Delsarte–Yudin bounds for 93 pure states on ℂP³ with the Coulomb repulsion 1/r

N = 93 pure states of a system with 4 levels act as classical particles. Unit vectors x and y have the distance r = √(1 − |⟨x,y⟩|²). The energy E sums 1/r over all 4278 pairs, and E₀ is its minimum.

Bounds are rounded outwards (lower ones down, upper ones up). Gaps come from the printed bounds.

With t = |⟨x,y⟩|², a pair has f(t) = 1/(1 − t)^(1/2). The zonal polynomials of ℂP³ are P₁ = (4t − 1)/3, P₂ = (15t² − 10t + 1)/6, P₃ = (56t³ − 63t² + 18t − 1)/10, P₄ = (210t⁴ − 336t³ + 168t² − 28t + 1)/15, … By the addition theorem, each structure factor S_k = 1 + (2/93) Σ_pairs P_k(t) is a sum of squares. For h = Σ c_k P_k,
E = 4324.5 c₀ − 46.5 h(1) + Σ_pairs (f − h) + 46.5 Σ_(k≥1) c_k S_k,
so E₀ ≥ 4324.5 c₀ − 46.5 h(1) if h ≤ f and c₁, c₂, … ≥ 0.

Where should h touch f? The uniform moments are ⟨t^j⟩ = 1/4, 1/10, 1/20, 1/35, … If S₁ to S_m vanished, a particle's 92 partners would have Σ t^j = 93⟨t^j⟩ − 1 = 89/4, 83/10, 73/20, 58/35, … up to j = m. Rule m, the Gauss or Radau quadrature for these sums, puts w partners at each root t of a polynomial. As f's derivatives are nonnegative, its Hermite interpolant there is an h ≤ f. Each has c_k ≥ 0, and proves E₀ ≥ 46.5 Σ w f. The last column is the rule's own 1 + Σ w P_(m+1)(t), which no real configuration can make negative. All entries are calculated from the unrounded t and w.
m | polynomial | t (w) | f(t) | lower bound | S_(m+1)
1 | 368t − 89 | 0.242 (92) | 1.148 | 4913 | −7.3
2 | t(445t − 166) | 0 (32.35), 0.373 (59.65) | 1.000, 1.263 | 5007.2 | −3.1
3 | 1155t² − 650t + 53 | 0.099 (55.97), 0.464 (36.03) | 1.053, 1.366 | 5029.86 | 0.23
At m = 4 the rule needs w = −10 at t = 0. Rule 3 has S₅ = 3.0, S₆ = −0.017, S₇ = 0.69, S₈ = 1.5, S₉ = 0.87.

For an explicit h of degree 3, round the nodes to 0.1, 0.1, 0.45, 0.45 (doubled where h is tangent). Calculated unrounded and shown to 6 decimals, f's divided differences are
order 0: 1.054093, 1.054093, 1.3484, 1.3484
order 1: 0.585607, 0.840878, 1.225818
order 2: 0.729345, 1.099829
order 3: 1.058528
h = 1.054093 + 0.585607(t − 0.1) + 0.729345(t − 0.1)² + 1.058528(t − 0.1)²(t − 0.45)
= 0.998062 + 0.545591t + 0.041302t² + 1.058528t³
= 1.191516 + 0.770085 P₁ + 0.492858 P₂ + 0.189023 P₃.
Here f − h = (t − 0.1)²(t − 0.45)² f⁽⁴⁾(ξ)/24 ≥ 0, h(1) = 2.643482 and E₀ ≥ 5029.7.

Rule 3 violates S₆ ≥ 0. Linear programs go further, with h ≤ f proved in interval arithmetic.
degree | k > 3 held at S_k ≈ 0 | nearest shells t (w) with w ≥ 0.01, uncertified | lower bound | next S_k ≤ −0.002 (k ≤ 16) | seconds
6 | 6 | 0 (0.17), 0.099 (55.84), 0.464 (35.99) | 5029.87 | – | 0.05

The best of 564 numerical descents has, numerically, 93 inequivalent sites, with t from 0.0002 to 0.590. Its verified energy gives 5029.87 ≤ E₀ ≤ 5032.19. Random positions average 5133.6, so the correlation energy (the amount that the upper bound saves) is 101.4. Relative to the correlation energy, the gap is 118% at degree 1, 25% at 2, 2.3% at 3 and 2.3% at 6.

Of the remaining gap of 2.32, Σ (f − h) supplies 68.8% (all shares are uncertified, and from unrounded values). Here the trial's pairs are assigned to the relaxed optimum's nearest shell in t:
r | partners, relaxed | partners, trial | share of gap
0.732 | 36.0 | 34.86 | 50.5%
0.949 | 55.8 | 49.38 | 16.8%
1.000 | 0.17 | 7.76 | 1.5%
The S_k supply 31.2%. Forbidding P_k at degree 6 adds the last column to the relative gap. A 0 means zero within the solvers' tolerance.
k | c_k | relaxed S_k | trial S_k | share of gap | loss
1 | 0.769 | 0 | 2.5×10⁻⁵ | under 0.1% | 597%
2 | 0.494 | 0 | 0.0014 | 1.4% | 102%
3 | 0.183 | 0 | 0.015 | 5.4% | 20%
4 | 0 | 0.23 | 0.67 | 0% | 0
5 | 0 | 3.0 | 2.2 | 0% | 0
6 | 0.0214 | 0 | 0.57 | 24.4% | 0.017%

No slack term can exceed the gap, so a ground state has every r ≥ 0.2 (by interval bounds on the last f − h; the trial's least is 0.640) and S₁ ≤ 2.32/(46.5c₁) ≤ 0.065.